Order of two Bloch levels at k = (0, 1, 0) in a base-centred orthorhombic lattice with space group Aea2

A particle in the infinite continuum has H = −∇² + V, with

V = 0.8 C₁ + 0.6 C₂ − 0.3 C₃
C₁ = cos x cos y sin z
C₂ = sin x sin 2y
C₃ = sin 2z

The coordinates are the phases bᵢ·r of the conventional cell's reciprocal basis, so ∇² = ∂x² + 0.75∂y² + 1.25∂z², with energies in units of ħ²b₁²/2m. Reciprocal vectors G = (h, j, l) have integer entries with j + l even, and |G|² = h² + 0.75j² + 1.25l².

At Bloch vector k = (0, 1, 0), sector A is odd under (x, y, z) → (−x + π, y + π, z) and (x + π, −y + π, z). Sector B is odd under (−x + π, y + π, z) and (−x, −y, z). Bound their lowest levels, E_A and E_B, and Δ = E_B − E_A.

Bounds are rounded outwards (lower ones down, upper ones up). Percentages and bounds on Δ come from the printed numbers.

Term by term V ≥ −(0.8×1 + 0.6×1 + 0.3×1) = −1.7, and subdividing the cell proves V ≥ v = −1.07.

Sector A has symmetrized waves of kinetic energy 0.75, 1.75, 2.25, …, of which twelve are needed.

function | kinetic energy t | mean square
f₁ = cos y | 0.75 | 1/2
f₂ = sin x sin y | 1.75 | 1/4
f₃ = cos x cos z | 2.25 | 1/4
f₄ = cos x sin z | 2.25 | 1/4
f₅ = cos 2x cos y | 4.75 | 1/4
f₆ = cos x cos 2y sin z | 5.25 | 1/8
f₇ = cos y cos 2z | 5.75 | 1/4
f₈ = cos y sin 2z | 5.75 | 1/4
f₉ = sin x sin 3y | 7.75 | 1/4
f₁₀ = sin 2x sin 2y sin z | 8.25 | 1/8
f₁₁ = cos 2x cos y cos 2z | 9.75 | 1/8
f₁₂ = cos x cos 3z | 12.25 | 1/4

C₁f₁ = (1/2) f₄ + (1/2) f₆
C₂f₁ = (1/2) f₂ + (1/2) f₉
C₃f₁ = f₈
Vf₁ = 0.3 f₂ + 0.4 f₄ + 0.4 f₆ − 0.3 f₈ + 0.3 f₉
C₁f₄ = (1/4) f₁ + (1/4) f₅ − (1/4) f₇ − (1/4) f₁₁
C₂f₄ = (1/2) f₁₀
C₃f₄ = (1/2) f₃ − (1/2) f₁₂
Vf₄ = 0.2 f₁ − 0.15 f₃ + 0.2 f₅ − 0.2 f₇ + 0.3 f₁₀ − 0.2 f₁₁ + 0.15 f₁₂

So f₁ has energy θ = 0.75, and squared couplings (after normalization) w₂ = 0.3²/2 = 0.045, w₄ = 0.4²/2 = 0.08, w₆ = 0.4²/4 = 0.04, w₈ = 0.3²/2 = 0.045 and w₉ = 0.3²/2 = 0.045. Orthogonal to f₁ and f₄, H ≥ t + v ≥ 1.75 − 1.07 = 0.68. So E = 0.465 is a lower bound if the Schur complement of H − E on f₁ and f₄ is nonnegative. Each other function lowers that by at most the product of its couplings over t + v − E, which leaves 1/2 × [[a, b], [b, c]], with
a = 0.285 − 0.045/0.215 − 0.04/3.715 − 0.045/4.215 − 0.045/6.215 ≥ 0.047
c = 0.8925 − 0.01125/0.715 − 0.02/3.215 − 0.02/4.215 − 0.0225/6.715 − 0.01/8.215 − 0.01125/10.715 ≥ 0.8601
b = 0.2
As a > 0 and ac ≥ b², E_A ≥ 0.465. From above, f₁ + u f₄ has energy (0.75 + 0.4 u + 1.125 u²)/(1 + 0.5 u²), and u = −0.26 gives E_A ≤ 0.699.

Sector B starts at t = 0.75, 1.75, 4.75, …, of which eleven are needed.

function | t | mean square
g₁ = sin y | 0.75 | 1/2
g₂ = sin x cos y | 1.75 | 1/4
g₃ = cos 2x sin y | 4.75 | 1/4
g₄ = sin 2x sin z | 5.25 | 1/4
g₅ = cos x sin 2y sin z | 5.25 | 1/8
g₆ = sin y sin 2z | 5.75 | 1/4
g₇ = sin x cos y sin 2z | 6.75 | 1/8
g₈ = sin 3y | 6.75 | 1/2
g₉ = sin x cos 3y | 7.75 | 1/4
g₁₀ = sin 2x cos 2y sin z | 8.25 | 1/8
g₁₁ = cos 2x sin 3y | 10.75 | 1/4

C₁g₁ = (1/2) g₅
C₂g₁ = (1/2) g₂ − (1/2) g₉
C₃g₁ = g₆
Vg₁ = 0.3 g₂ + 0.4 g₅ − 0.3 g₆ − 0.3 g₉
C₁g₂ = (1/4) g₄ + (1/4) g₁₀
C₂g₂ = (1/4) g₁ − (1/4) g₃ + (1/4) g₈ − (1/4) g₁₁
C₃g₂ = g₇
Vg₂ = 0.15 g₁ − 0.15 g₃ + 0.2 g₄ − 0.3 g₇ + 0.15 g₈ + 0.2 g₁₀ − 0.15 g₁₁

Here θ = 0.75, and w₂ = 0.3²/2 = 0.045, w₅ = 0.4²/4 = 0.04, w₆ = 0.3²/2 = 0.045 and w₉ = 0.3²/2 = 0.045. Keeping g₁ and g₂, with E = 0.676 below 4.75 − 1.07:
a = 0.074 − 0.04/3.504 − 0.045/4.004 − 0.045/6.004 ≥ 0.0438
c = 0.537 − 0.01125/3.004 − 0.02/3.504 − 0.045/5.004 − 0.01/6.504 − 0.01125/9.004 ≥ 0.5157
b = 0.15
As a > 0 and ac ≥ b², E_B ≥ 0.676. From above, g₁ + u g₂ has energy (0.75 + 0.3 u + 0.875 u²)/(1 + 0.5 u²), and u = −0.29 gives E_B ≤ 0.707.

So far −0.023 ≤ Δ ≤ 0.242, which leaves the order open. Now let P project on a sector's n functions of least kinetic energy, listed above or not. Ritz's upper bound ignores the rest. Schur's lower bound keeps the couplings to them, but lowers V to −1.07 among them. Aronszajn's lowers W = V + 1.07 ≥ 0 to WP(PWP)⁻¹PW, and also bounds the second level, which Temple's inequality needs.

sector | n | Ritz (upper) | Schur | Aronszajn | Temple | (upper − best lower)/splitting | time
A | 1 | 0.75 | 0.43 | 0.47 | −2.87 | 580% | 5 ms
A | 4 | 0.659 | 0.628 | 0.629 | 0.535 | 62% | 4 ms
A | 9 | 0.6411 | 0.6324 | 0.6326 | 0.5937 | 18% | 5 ms
A | 20 | 0.63395 | 0.63365 | 0.63365 | 0.63127 | 0.62% | 6 ms
A | 44 | 0.6336852 | 0.6336814 | 0.6336814 | 0.6336205 | 0.0079% | 10 ms
A | 99 | 0.63368162 | 0.63368160 | 0.63368160 | 0.63368131 | 4.1×10⁻⁵% | 24 ms
B | 1 | 0.75 | 0.48 | 0.51 | −0.25 | 497% | 4 ms
B | 3 | 0.707 | 0.676 | 0.677 | 0.579 | 62% | 5 ms
B | 7 | 0.698 | 0.678 | 0.679 | 0.609 | 39% | 5 ms
B | 18 | 0.68211 | 0.68198 | 0.68198 | 0.68091 | 0.27% | 6 ms
B | 41 | 0.6820025 | 0.6819966 | 0.6819966 | 0.6819026 | 0.012% | 9 ms
B | 91 | 0.68199695 | 0.68199694 | 0.68199694 | 0.68199685 | 2.1×10⁻⁵% | 23 ms

Hence 0.04831532 ≤ Δ ≤ 0.04831535, and A is lower. Among all the levels at this k (uncertified), E_A is band 1 and E_B is band 2.

First-order perturbation theory gives Δ = 0, missing the splitting. Second order gives 0.75 − 0.045/1 − 0.08/1.5 − 0.04/4.5 − 0.045/5 − 0.045/7 ≈ 0.6273 for A, which is provably too low, by about 13% of |Δ|. For B it gives 0.75 − 0.045/1 − 0.04/4.5 − 0.045/5 − 0.045/7 ≈ 0.6807, which is provably too low, by about 2.7% of |Δ|.

Against E_A ≈ 0.63368, at n = 9 the Ritz value, 0.64104, is 0.00736 too high and the Schur bound, 0.63249, is 0.00119 too low. The omitted part of the state has mean kinetic energy 7.8 and mean potential −0.1 (uncertified), where the bound assumes −1.07. Giving every omitted function the least of their kinetic energies, 6.75, makes the Schur bound 0.63061, which multiplies its error by 2.6. Using the floor −1.7 instead makes the Schur bound 0.63150, which multiplies its error by 1.8.